Ground-state energy in 4 dimensions of jellium with the logarithmic repulsion −ln r

Identical classical particles lie in 4 dimensions at mean density 1, with the pair energy v(r) = −ln r. A uniform neutralizing background removes the k = 0 Fourier component. Bound e₀, the infimum of the energy per particle e over all periodic configurations, with any cell and any number of particles in it.

Bounds are rounded outwards (lower ones down, upper ones up). Gaps come from the printed bounds, and shares of the slack are rounded so that they add up.

The potential is a mixture of Gaussians, v = ∫ exp(−τr²) dμ with dμ = dτ/(2τ), up to a constant. Each is positive and has a positive transform, so it contributes at least the larger of 0 and [(π/τ)² − 1]/2, before the background is subtracted. So split v at τ = π into the narrow part s = ½E₁(πr²) and the wide part w, with ŵ(k) = ∫₀^π (π/τ)² exp(−π²k²/τ) dμ. Poisson summation gives
e = b + ½ Σ n s(r) + ½ Σ m ŵ(k),
where n is the mean number of partners at distance r, m ≥ 0 is the Bragg intensity at |k| > 0 (1 for each reciprocal vector of a lattice), and transforms use exp(−2πik·x). Both sums are nonnegative, as in Onsager's argument, so e₀ ≥ b = [−ŝ(0) − w(0)]/2 ≈ (−0.25 − 0.860973)/2, which rounds down to −0.555487.

Crystals, with both sums taken over all shells and their tails bounded:
crystal | first two r (n) | ½ Σ n s | first two k (m) | ½ Σ m ŵ | e, at most
D₄ | 1.189 (24), 1.682 (24) | 0.01340 | 1.189 (24), 1.682 (24) | 0.01957 | −0.52251
A₄* | 1.094 (10), 1.34 (20) | 0.01546 | 1.156 (20), 1.636 (30) | 0.02228 | −0.51774
A₄ | 1.156 (20), 1.636 (30) | 0.014996 | 1.094 (10), 1.34 (20) | 0.023416 | −0.51707
ℤ⁴ | 1 (8), 1.414 (24) | 0.02344 | 1 (8), 1.414 (24) | 0.03841 | −0.49363

The sums can't both be small. For any radial Schwartz function g, Σ n g(r) − Σ m ĝ(k) = ĝ(0) − g(0), so g ≤ s and ĝ ≥ −ŵ give Cohn and Kumar's bound e₀ ≥ b + [ĝ(0) − g(0)]/2. One shell, the same in r and k, satisfies this identity for every cubic in x = πr² times e⁻ˣ if x² − 6x + 6 = 0 and n = m = eˣ/(x − 1). The larger root is x = 4.732, so r = 1.2273 and n = 30.42. A cubic can thus gain at most (30.42/2)(0.0007872 + 0.001127), which rounds up to 0.0292. With x = πr² and y = πk², the transform takes x, x², x³ times e⁻ˣ to 2 − y, 6 − 6y + y², 24 − 36y + 12y² − y³ times e⁻ʸ. So
g = (−0.0586 + 0.00448x + 0.022x² − 0.00346x³) e⁻ˣ has
ĝ = (−0.00068 − 0.01192y − 0.01952y² + 0.00346y³) e⁻ʸ.
Interval arithmetic proves both inequalities for this pair, which gains 0.02896: e₀ ≥ −0.5266.

Optimized polynomials, verified in the same way. Gaps are relative to the unit coupling. The shells (uncertified) are the first with a weight over 0.001 in the relaxed optimum, the cheapest n, m ≥ 0 that obey Poisson's formula to that degree. No configuration need have them.
degree | r (n) | k (m) | lower bound | gap | seconds
3 | 1.227 (30.4) | 1.227 (30.4) | −0.52637 | 0.39% | 0.06
7 | 1.207 (26.9), 1.938 (101) | 1.207 (26.9), 1.938 (101) | −0.52419 | 0.17% | 0.08
11 | 1.204 (26.5), 1.904 (83.1) | 1.205 (26.5), 1.904 (83.1) | −0.52399 | 0.15% | 0.1
19 | 1.204 (26.4), 1.891 (76.1) | 1.204 (26.4), 1.891 (76.1) | −0.52392 | 0.14% | 0.1
31 | 1.204 (26.4), 1.89 (75.7) | 1.204 (26.4), 1.89 (75.7) | −0.52392 | 0.14% | 0.2
So −0.52392 ≤ e₀ ≤ −0.52251.

On the D₄ crystal, the slack n (s − g)/2 or m (ŵ + ĝ)/2 of the last g is shared as 4.2% at r = 1.189, 37.3% at r = 1.682, 6.6% at r = 2.06, 5.1% at k = 1.189, 39.3% at k = 1.682, 6.7% at k = 2.06 and 0.8% farther out.

With the g of degree 31, Σ n (s − g) is at most twice the gap of 0.00141 in any configuration at least as good as the best crystal here. For r ≤ 0.95, s − g ≥ 0.0047, so a particle averages at most 0.60 partners there, where an ideal gas has 4.0.